Do 6dπ and 6hγ cross in NaH¹¹⁺?

An electron in ℝ³ has H = −½Δ − 11/r_A − 1/r_B in atomic units, with A and B fixed R apart. In ξ = (r_A+r_B)/R and η = (r_B−r_A)/R, the level 6dπ has axial angular momentum m = 1, 3 nodes in ξ and one node in η, and 6hγ has m = 4, no node in ξ and one node in η (the names are those of the united atom). Are their energies E(R) ever equal?

Bounds are rounded outwards (lower ones down, upper ones up). The column "apart by at least" and the percentage come from the printed bounds.

6dπ starts from charge 12's 6d as −2 − 0.06984R². 5pπ and 6dπ never cross, so at large R they end at −121/50 (n = 5 on A) and −121/72 (n = 6 on A), 6dπ with parabolic numbers n₁ = 3, n₂ = 1. There it is about −121/72 − 1/R + 18/(11R²).
6hγ starts from charge 12's 6h as −2 + 0.006838R². 5gγ and 6hγ never cross, so at large R they end at −121/50 (n = 5 on A) and −121/72 (n = 6 on A), 6hγ with parabolic numbers n₁ = 0, n₂ = 1. There it is about −121/72 − 1/R − 9/(11R²).
These series put 6dπ lower at small R and 6hγ lower at large R.

With E = −2p²/R², 2r_Ar_B(H−E) is the sum of X = −∂(ξ²−1)∂ + m²/(ξ²−1) + p²(ξ²−1) − 12Rξ on ξ > 1 and Y = −∂(1−η²)∂ + m²/(1−η²) + p²(1−η²) − 10Rη on |η| < 1. 6dπ pairs X's fourth eigenvalue α with Y's second β, and 6hγ the lowest with the second. As α + β grows with p and vanishes at the level, a level is above a trial energy exactly when its α + β > 0 there. On Laguerre and Legendre series, X and Y are diagonal plus a sum of squares. Dropping the squares beyond a cut gives exact floors under α and β, and zeroing the coefficients beyond it gives ceilings.
At R = 0.5 and p = 0.5, 6dπ has α ≤ −6.322 and β ≤ 6.313, so α + β ≤ −0.009; 6hγ has α ≥ −30.10 and β ≥ 30.12, so α + β ≥ 0.02. So 6dπ < −2(0.5/0.5)² < 6hγ.
At R = 0.7 and p = 0.699, 6dπ has α ≥ −6.446 and β ≥ 6.468, so α + β ≥ 0.022; 6hγ has α ≤ −30.28 and β ≤ 30.25, so α + β ≤ −0.03. So 6hγ < −2(0.699/0.7)² < 6dπ.
Hence they cross between 0.5 and 0.7. At 0.7, cuts at N Laguerre and L Legendre terms give:
N | L | 6hγ | 6dπ | apart by at least | time
6 | 3 | [−2.05, −1.99] | [−2.89, −1.97] | overlap | 7 ms
7 | 3 | [−2.05, −1.99] | [−2.64, −1.97] | overlap | 7 ms
8 | 5 | [−2.00, −1.99] | [−2.35, −1.99] | overlap | 8 ms
10 | 5 | [−1.997, −1.996] | [−2.059, −1.991] | overlap | 8 ms
12 | 5 | [−1.99658, −1.99656] | [−1.99247, −1.99184] | 0.00409 | 9 ms
12 | 7 | [−1.99657, −1.99656] | [−1.99187, −1.99186] | 0.00469 | 9 ms

Bisecting [0.5, 0.7], with cuts that enclose each level to 1/30 of their difference before rounding:
R | 6dπ | 6hγ | lower | N, L (each the larger of the two levels')
0.6 | [−1.99724, −1.99723] | [−1.99750, −1.99749] | 6hγ | 12, 6
0.55 | [−1.9995, −1.9994] | [−1.9980, −1.9978] | 6dπ | 13, 6
0.58 | [−1.99816, −1.99814] | [−1.99767, −1.99765] | 6dπ | 13, 6
0.59 | [−1.99771, −1.99769] | [−1.99758, −1.99757] | 6dπ | 13, 6
0.595 | [−1.997469, −1.997468] | [−1.997533, −1.997532] | 6hγ | 13, 7
0.592 | [−1.997608, −1.997607] | [−1.997558, −1.997557] | 6dπ | 13, 7
0.594 | [−1.997515, −1.997514] | [−1.997542, −1.997541] | 6hγ | 13, 7
0.593 | [−1.997562, −1.997561] | [−1.997550, −1.997549] | 6dπ | 13, 7
A crossing lies in [0.593, 0.594], a range of 0.17%. The product RE falls as R grows, by the virial theorem, so the energy there is between 0.594×(−1.9976)/0.593 ≥ −2.0010 and 0.593×(−1.9975)/0.594 ≤ −1.9941, using long cuts for 6dπ's floor at 0.594 and its ceiling at 0.593.

There, uncertified, 6dπ has kinetic energy 1.970, ⟨ξ⟩ = 4.90 and ⟨η⟩ = 0.0001 in its eigenfunctions of X and Y, and 6hγ has 1.993, 9.36 and 0.03, so the slopes differ by 0.023/0.593 ≈ 0.039.

Since RE falls, on a stretch [x, y] the difference 6dπ − 6hγ is at least (y × 6dπ's floor at y − x × 6hγ's ceiling at x)/y:
on [1.473, 1.5], (1.473×1.984 − 1.5×1.939)/1.5 ≥ 0.00928;
on [1.447, 1.473], (1.447×1.984 − 1.473×1.94)/1.473 ≥ 0.00898;
on [1.422, 1.447], (1.422×1.985 − 1.447×1.942)/1.447 ≥ 0.00870;
on [1.398, 1.422], (1.398×1.985 − 1.422×1.943)/1.422 ≥ 0.00849;
on [1.375, 1.398], (1.375×1.986 − 1.398×1.945)/1.398 ≥ 0.00832;
on [1.353, 1.375], (1.353×1.986 − 1.375×1.946)/1.375 ≥ 0.00822;
on [1.332, 1.353], (1.332×1.987 − 1.353×1.948)/1.353 ≥ 0.00815;
on [0.7, 0.7002], (0.7×1.9965 − 0.7002×1.9919)/0.7002 ≥ 0.00402.
With 111 more such stretches, not shown, that excludes a crossing from 0.7 to 1.5.